Consistent marginals for the spin-½ XX sawtooth chain with off-diagonal exchange

Each cell n ∈ ℤ has spins aₙ and bₙ of length ½ (ħ = 1), and

H = Σₙ [aˣₙbˣₙ + aʸₙbʸₙ + bˣₙaˣₙ₊₁ + bʸₙaʸₙ₊₁ + 0.5 (aˣₙaˣₙ₊₁ + aʸₙaʸₙ₊₁) + 0.25 (aᶻₙbˣₙ + aˣₙbᶻₙ + bᶻₙaˣₙ₊₁ + bˣₙaᶻₙ₊₁)].

Bound the ground-state energy per cell, e, by requiring a cluster's density matrix to look translation invariant.

Gaps and percentages come from the printed, rounded numbers, unless stated otherwise.

On the consecutive sites a₁, b₁, a₂, b₂, a₃ (written a₁…a₃), sharing each term equally among its copies gives

K = (1/2) (aˣ₁bˣ₁ + aʸ₁bʸ₁ + aˣ₂bˣ₂ + aʸ₂bʸ₂ + bˣ₁aˣ₂ + bʸ₁aʸ₂ + bˣ₂aˣ₃ + bʸ₂aʸ₃) + (1/4) (aˣ₁aˣ₂ + aʸ₁aʸ₂ + aˣ₂aˣ₃ + aʸ₂aʸ₃) + (1/8) (aᶻ₁bˣ₁ + aˣ₁bᶻ₁ + aᶻ₂bˣ₂ + aˣ₂bᶻ₂ + bᶻ₁aˣ₂ + bˣ₁aᶻ₂ + bᶻ₂aˣ₃ + bˣ₂aᶻ₃),

whose translates add up to H. The lowest of the 32 levels of K is −0.5879. So e ≥ −0.5879 (bounds are verified and rounded outwards). Averaged over translations, the true state has the same reduced density matrix (marginal) on a₁b₁a₂ and a₂b₂a₃, and minimizing ⟨K⟩ under that condition raises the bound to −0.5761. To see what matters, each row below requires one more operator to have the same mean on all its copies in the cluster. Each was picked for its gain and simplicity, from up to 13 tried at that step.

operator | copies' means in the previous optimal density matrix | e ≥ | part of the full gain so far | lost if only this row is dropped (from unrounded values)
aˣₙbˣₙ + aʸₙbʸₙ | −0.39, −0.27 | −0.5788 | 77% | 19%
bˣₙaˣₙ₊₁ + bʸₙaʸₙ₊₁ | −0.310, −0.353 | −0.5765 | 97% | 19%
aᶻₙbˣₙ | −0.036, −0.019 | −0.5764 | 97% | 0.9%
bˣₙaᶻₙ₊₁ | −0.021, −0.035 | −0.5763 | 98% | 0.9%

The multipliers of these conditions add terms that cancel between translates. Rounded, they give the certificate

K′ = 0.4 (aˣ₁bˣ₁ + aʸ₁bʸ₁) + 0.6 (aˣ₂bˣ₂ + aʸ₂bʸ₂) + 0.6 (bˣ₁aˣ₂ + bʸ₁aʸ₂) + 0.4 (bˣ₂aˣ₃ + bʸ₂aʸ₃) + 0.25 (aˣ₁aˣ₂ + aʸ₁aʸ₂) + 0.25 (aˣ₂aˣ₃ + aʸ₂aʸ₃) + 0.125 (aᶻ₁bˣ₁ + aˣ₁bᶻ₁) + 0.125 (aᶻ₂bˣ₂ + aˣ₂bᶻ₂) + 0.125 (bᶻ₁aˣ₂ + bˣ₁aᶻ₂) + 0.125 (bᶻ₂aˣ₃ + bˣ₂aᶻ₃).

The multiplier of aᶻₙbˣₙ rounds to zero. The multiplier of bˣₙaᶻₙ₊₁ rounds to zero. The lowest of the 32 levels of K′ is −0.5765. So e ≥ −0.5765. The last row's −0.5763 uses the multipliers before rounding, and the full −0.5761 uses all the conditions, in separate certificates.

Matrix-product states of bond dimension χ give e ≤ −0.546 (χ = 2), −0.555 (χ = 4) and −0.556 (χ = 16 to 32). The best product state found has −0.416, so the correlation energy is about 0.140. The table's three lower bounds impose no condition, equal means for the terms of H, and equal marginals. The gap from the third to −0.556 is given relative to the correlation energy.

best cluster tried of each length | states | no condition | terms of H | marginals | gap | time
a₁b₁a₂ | 8 | −0.602 | −0.602 | −0.602 | 33% | 0.3 s
a₁…b₂ | 16 | −0.604 | −0.602 | −0.602 | 33% | 0.02 s
a₁…a₃ | 32 | −0.5879 | −0.5763 | −0.5761 | 14% | 0.03 s
a₁…b₃ | 64 | −0.592 | −0.5763 | −0.576 | 14% | 0.07 s
a₁…a₄ | 128 | −0.581 | −0.568 | −0.568 | 8.6% | 0.3 s
a₁…b₄ | 256 | −0.584 | −0.568 | −0.568 | 8.6% | 4 s

Hence −0.568 ≤ e ≤ −0.556. The lower bound comes from the marginals on a₁…a₄, by a separate certificate that is not printed. On a₁…b₄, operators outside H add nothing to the digits of −0.568.

uncertified mean | optimum on 5 spins | on 8 | trial state
aˣₙbˣₙ + aʸₙbʸₙ | −0.322 | −0.315 | −0.306
bˣₙaˣₙ₊₁ + bʸₙaʸₙ₊₁ | −0.322 | −0.315 | −0.306
aˣₙaˣₙ₊₁ + aʸₙaʸₙ₊₁ | 0.168 | 0.159 | 0.149
aᶻₙbˣₙ + aˣₙbᶻₙ | −0.033 | −0.033 | −0.036
bᶻₙaˣₙ₊₁ + bˣₙaᶻₙ₊₁ | −0.033 | −0.033 | −0.036
aᶻₙbˣₙ | −0.025 | −0.025 | −0.026
bˣₙaᶻₙ₊₁ | −0.025 | −0.025 | −0.026

The optimum has entropy 1.00 bits on a₁…a₃ but 1.38 on a₁b₁a₂, a drop that no translation-invariant state can have. On a₁…b₄ the drop is 1.3 bits.

With coefficient g on O = aᶻₙbˣₙ + aˣₙbᶻₙ + bᶻₙaˣₙ₊₁ + bˣₙaᶻₙ₊₁, equal marginals within a₁…a₄ and freshly optimized trial states with χ ≤ 16 give:

g | e ≥ | e ≤ | product state | gap | ⟨O⟩ at the optimum | in the trial state
0.125 | −0.561 | −0.549 | −0.386 | 7.4% | −0.031 | −0.032
0.25 | −0.568 | −0.556 | −0.416 | 8.6% | −0.067 | −0.071
0.375 | −0.5781 | −0.5682 | −0.4575 | 8.9% | −0.112 | −0.126
0.5 | −0.5955 | −0.5879 | −0.5059 | 9.3% | −0.168 | −0.191
0.75 | −0.6538 | −0.6516 | −0.6137 | 5.8% | −0.298 | −0.313